Three lower bounds compared for a Hulthén potential with exponential terms

(a) A particle in three dimensions has H = −∇² + V with V = −6/(e^r − 1) + 4e^(−r) (ħ²/2m = 1). E₀ is its lowest energy. Bound E₀ by a solvable potential, by a factorization and by Temple's inequality.
(b) As in (a), with V = −10/(e^r − 1) + 4e^(−r).

Bounds are rounded outwards (lower ones down, upper ones up), and energy variances are rounded up. Gaps, percentages and ratios of misses come from the rounded numbers as printed.

(a) The ground state has no node, so work among s states. On u = rψ, with u(0) = 0, H acts as −u″ + Vu. Put z = 1 − e^(−r) ∈ (0, 1), so that z′ = 1 − z and V = −6/z + 10 − 4z.

The Hulthén potential V₀ = −6/z has levels eₙ = −(6 + (n + 1)²)²/(2n + 2)² while (n + 1)² < 6, and a continuum from −6. Since
  V − V₀ − 6 = 4 − 4z = 4(1 − z) ≥ 0
min–max gives E₀ ≥ −49/4 + 6 = −25/4.

For real W(r), integrating ‖u′ + Wu‖² by parts gives H = A†A + U, with A = d/dr + W and U = V + W′ − W² (it is enough to treat u that vanish near r = 0). As A†A ≥ 0, E₀ ≥ inf U, and a number lies under U if the difference can be written with no negative term. With W = a/z + b + kz, U = −(a² + a)/z² + (−2ab + a − 6)/z − 2ak − b² + k + 10 − (2bk + k + 4)z − k²z², and inf U is largest near a = −1.00, b = 3.51 and k = −0.557. For W = −1/z + 351/100 − 14z/25,
  W′ = 1/z² − 1/z − 14/25 + 14z/25 and W² = 1/z² − 351/(50z) + 134401/10000 − 2457z/625 + 196z²/625
  U = 1/(50z) − 40001/10000 + 307z/625 − 196z²/625
  z(U + 1909/500) = 1/50 − 1821z/10000 + 307z²/625 − 196z³/625 = (z − 1/4)²(1383/4400 − 196z/625) + (2209/110000)(z − 25/188)² ≥ 0
so E₀ ≥ −1909/500 = −3.818.

Let E₁ be the bottom of the rest of the spectrum in this sector. With the same comparison to V₀ = −6/z, min–max gives E₁ ≥ −25/4 + 6 = −1/4. If E₁ ≥ ρ, then (H − E₀)(H − ρ) ≥ 0, so a state of mean energy η < ρ and variance σ² gives Temple's bounds η − σ²/(ρ − η) ≤ E₀ ≤ η.

For u = φ = z e^(−12r/5), (H + 39/25)u = (−1/(5z) − 4z)φ. Averaging over the normalized φ², ⟨zⁿ⁺¹⟩/⟨zⁿ⟩ = 5(n + 3)/(5n + 39), so ⟨1/z²⟩ = 493/25, ⟨1/z⟩ = 17/5, ⟨z⟩ = 5/13 and ⟨z²⟩ = 25/143. Then
  (u, (H + 39/25)u) = ⟨−1/(5z) − 4z⟩ = −17/25 − 20/13 = −721/325
  ‖(H + 39/25)u‖² = ⟨1/(25z²) + 8/5 + 16z²⟩ = 493/625 + 8/5 + 400/143 = 463499/89375
so η = −39/25 − 721/325 = −1228/325 and σ² = 463499/89375 − (721/325)² < 0.265. Thus E₀ ≥ −1228/325 − 0.265/(−1/4 + 1228/325) > −3.854.

So −3.818 ≤ E₀ ≤ −3.778, a gap of 1.1% of the binding energy. Numerically (uncertified) E₀ ≈ −3.7973. On the same scale the lower bounds −6.250, −3.818 and −3.854 miss it by 65%, 0.55% and 1.5%, and the upper by 0.51%. Here the factorization comes 0.0567/0.0207 ≈ 2.7 times closer than Temple's inequality.

(b) Put z = 1 − e^(−r) ∈ (0, 1), so that z′ = 1 − z and V = −10/z + 14 − 4z.

The Hulthén potential V₀ = −10/z has levels eₙ = −(10 + (n + 1)²)²/(2n + 2)² while (n + 1)² < 10, and a continuum from −10. Since
  V − V₀ − 10 = 4 − 4z = 4(1 − z) ≥ 0
min–max gives E₀ ≥ −121/4 + 10 = −81/4.

With W = a/z + b, U = −(a² + a)/z² + (−2ab + a − 10)/z + 14 − b² − 4z, and inf U is largest near a = −0.968 and b = 5.29. For W = 79/15 − 29/(30z),
  W′ = 29/(30z²) − 29/(30z) and W² = 841/(900z²) − 2291/(225z) + 6241/225
  U = 29/(900z²) − 353/(450z) − 3091/225 − 4z
  z²(U + 151/8) = 29/900 − 353z/450 + 9247z²/1800 − 4z³ = (z − 1/12)²(1186/275 − 4z) + (125/792)(z − 3/25)² ≥ 0
so E₀ ≥ −151/8 = −18.875.

The Hulthén potential V₀ = −11/z has levels eₙ = −(11 + (n + 1)²)²/(2n + 2)² while (n + 1)² < 11, and a continuum from −11. Since
  z(V − V₀ − 11) = 1 + 3z − 4z² = (1 − z)(1 + 4z) ≥ 0
min–max gives E₁ ≥ −225/16 + 11 = −49/16 > −4.

For u = (1 − z/2)φ with φ = z e^(−4r), (H + 17)u = (2z² − 3z/2)φ. Averaging over the normalized φ², ⟨zⁿ⁺¹⟩/⟨zⁿ⟩ = (n + 3)/(n + 11), so ⟨z⟩ = 3/11, ⟨z²⟩ = 1/11, ⟨z³⟩ = 5/143 and ⟨z⁴⟩ = 15/1001. Then
  ‖u‖² = ⟨1 − z + z²/4⟩ = 1 − 3/11 + 1/44 = 3/4
  (u, (H + 17)u) = ⟨−3z/2 + 11z²/4 − z³⟩ = −9/22 + 1/4 − 5/143 = −111/572
  ‖(H + 17)u‖² = ⟨9z²/4 − 6z³ + 4z⁴⟩ = 9/44 − 30/143 + 60/1001 = 219/4004
so η = −17 + (−111/572)/(3/4) = −2468/143 and σ² = (219/4004)/(3/4) − (37/143)² < 0.00599. Thus E₀ ≥ −2468/143 − 0.00599/(−4 + 2468/143) > −17.25920.

So −17.25920 ≤ E₀ ≤ −17.25874, a gap of 0.0027% of the binding energy. Numerically (uncertified) E₀ ≈ −17.258867. On the same scale the lower bounds −20.25000, −18.87500 and −17.25920 miss it by 17%, 9.4% and 0.0019%, and the upper by 0.00074%. Here Temple's inequality comes 1.616133/0.000333 ≈ 4853 times closer than the factorization.